Temple's inequality for a well between two plateaus

(a) A particle on the line has H = −d²/dx² + V with V = 36 tanh⁴x + (1/4) tanh x (ħ²/2m = 1). E₀ is its lowest energy. Enclose E₀ from the mean and variance of H in simple states, with a proved bound on the next level.
(b) As in (a), with V = 36 tanh⁴x + tanh x.
(c) As in (a), with V = 36 tanh⁴x + 4 tanh x.

Bounds are rounded outwards (lower ones down, upper ones up), ρ is rounded down, and energy variances are rounded up. Gaps and percentages come from the rounded numbers as printed.

(a) Put t = tanh x ∈ (−1, 1), so that t′ = 1 − t² and V = 36t⁴ + t/4, which tends to 143/4 on the left and 145/4 on the right.

Let E₁ be the bottom of the rest of the spectrum. The Rosen–Morse potential V₀ = 99t²/4 has levels eₙ = 99/4 − (9/2 − n)² while 9/2 − n > 0, and a continuum from 99/4. Since
  V − V₀ + 9/2 = 36t⁴ − 99t²/4 + t/4 + 9/2 = 36(t² − 7/20)² + (9/20)(t + 5/18)² + 199/3600 ≥ 0
min–max gives E₁ ≥ 25/2 − 9/2 = 8.

If E₁ ≥ ρ, then (H − E₀)(H − ρ) ≥ 0, so a state of mean energy η < ρ and variance σ² gives Temple's bounds η − σ²/(ρ − η) ≤ E₀ ≤ η. Take ρ = 8.

For ψ = φ = (sech x)^(7/2), (H − 7/2)ψ = (36t⁴ − 63t²/4 + t/4)φ. Averaging over the normalized φ², (n + 7)⟨tⁿ⁺¹⟩ = n⟨tⁿ⁻¹⟩, so ⟨t⟩ = 0, ⟨t²⟩ = 1/8, ⟨t³⟩ = 0, ⟨t⁴⟩ = 3/80, ⟨t⁵⟩ = 0, ⟨t⁶⟩ = 1/64 and ⟨t⁸⟩ = 1/128. Then
  (ψ, (H − 7/2)ψ) = ⟨36t⁴ − 63t²/4 + t/4⟩ = 27/20 − 63/32 = −99/160
  ‖(H − 7/2)ψ‖² = ⟨1296t⁸ − 1134t⁶ + 18t⁵ + 3969t⁴/16 − 63t³/8 + t²/16⟩ = 81/8 − 567/32 + 11907/1280 + 1/128 = 2197/1280
so η = 7/2 − 99/160 = 461/160 and σ² = 2197/1280 − (99/160)² < 1.34. Thus E₀ ≥ 461/160 − 1.34/(8 − 461/160) = 68651/26208 > 2.619.

So 2.619 ≤ E₀ ≤ 2.882, a gap of 9.2% of the zero-point energy (2.85). Numerically (uncertified) E₀ ≈ 2.8267. On the same scale the lower bound misses it by 7.3%, and the upper by 1.9%. Weinstein's η − σ, which is first order in σ, gives only E₀ ≥ 1.723 for this state.

(b) Put t = tanh x ∈ (−1, 1), so that t′ = 1 − t² and V = 36t⁴ + t, which tends to 35 on the left and 37 on the right.

The Rosen–Morse potential V₀ = 20t² + t has levels eₙ = 20 − (4 − n)² − (1/4)/(4 − n)² while 4 − n > √2/2, and a continuum from 19. Since
  V − V₀ + 25/9 = 36t⁴ − 20t² + 25/9 = 36(t² − 5/18)² ≥ 0
min–max gives E₁ ≥ 395/36 − 25/9 = 295/36.

Take ρ = 49/6.

For ψ = φ = sech⁴x, (H − 4)ψ = (36t⁴ − 20t² + t)φ. Averaging over the normalized φ², (n + 8)⟨tⁿ⁺¹⟩ = n⟨tⁿ⁻¹⟩, so ⟨t⟩ = 0, ⟨t²⟩ = 1/9, ⟨t³⟩ = 0, ⟨t⁴⟩ = 1/33, ⟨t⁵⟩ = 0, ⟨t⁶⟩ = 5/429 and ⟨t⁸⟩ = 7/1287. Then
  (ψ, (H − 4)ψ) = ⟨36t⁴ − 20t² + t⟩ = 12/11 − 20/9 = −112/99
  ‖(H − 4)ψ‖² = ⟨1296t⁸ − 1440t⁶ + 72t⁵ + 400t⁴ − 40t³ + t²⟩ = 1008/143 − 2400/143 + 400/33 + 1/9 = 3215/1287
so η = 4 − 112/99 = 284/99 and σ² = 3215/1287 − (112/99)² < 1.22. Thus E₀ ≥ 284/99 − 1.22/(49/6 − 284/99) > 2.638.

So 2.638 ≤ E₀ ≤ 2.869, a gap of 7.8% of the zero-point energy (2.95). Numerically (uncertified) E₀ ≈ 2.8101. On the same scale the lower bound misses it by 5.8%, and the upper by 2.0%. Weinstein's η − σ, which is first order in σ, gives only E₀ ≥ 1.764 for this state.

(c) Put t = tanh x ∈ (−1, 1), so that t′ = 1 − t² and V = 36t⁴ + 4t, which tends to 32 on the left and 40 on the right.

The Rosen–Morse potential V₀ = 20t² + 4t has levels eₙ = 20 − (4 − n)² − 4/(4 − n)² while 4 − n > √2, and a continuum from 16. Since
  V − V₀ + 25/9 = 36t⁴ − 20t² + 25/9 = 36(t² − 5/18)² ≥ 0
min–max gives E₁ ≥ 95/9 − 25/9 = 70/9.

Take ρ = 70/9.

For ψ = φ = e^(−x/2) sech⁴x, (H − 15/4)ψ = (36t⁴ − 20t²)φ. Averaging over the normalized φ², (n + 8)⟨tⁿ⁺¹⟩ = n⟨tⁿ⁻¹⟩ − ⟨tⁿ⟩, so ⟨t²⟩ = 1/8, ⟨t⁴⟩ = 3/80, ⟨t⁶⟩ = 1/64 and ⟨t⁸⟩ = 1/128. Then
  (ψ, (H − 15/4)ψ) = ⟨36t⁴ − 20t²⟩ = 27/20 − 5/2 = −23/20
  ‖(H − 15/4)ψ‖² = ⟨1296t⁸ − 1440t⁶ + 400t⁴⟩ = 81/8 − 45/2 + 15 = 21/8
so η = 15/4 − 23/20 = 13/5 and σ² = 21/8 − (23/20)² = 521/400. Thus E₀ ≥ 13/5 − (521/400)/(70/9 − 13/5) = 8755/3728 > 2.348.

So 2.348 ≤ E₀ ≤ 2.600, a gap of 7.3% of the zero-point energy (3.46). Numerically (uncertified) E₀ ≈ 2.5482. On the same scale the lower bound misses it by 5.8%, and the upper by 1.5%. Weinstein's η − σ, which is first order in σ, gives only E₀ ≥ 1.458 for this state.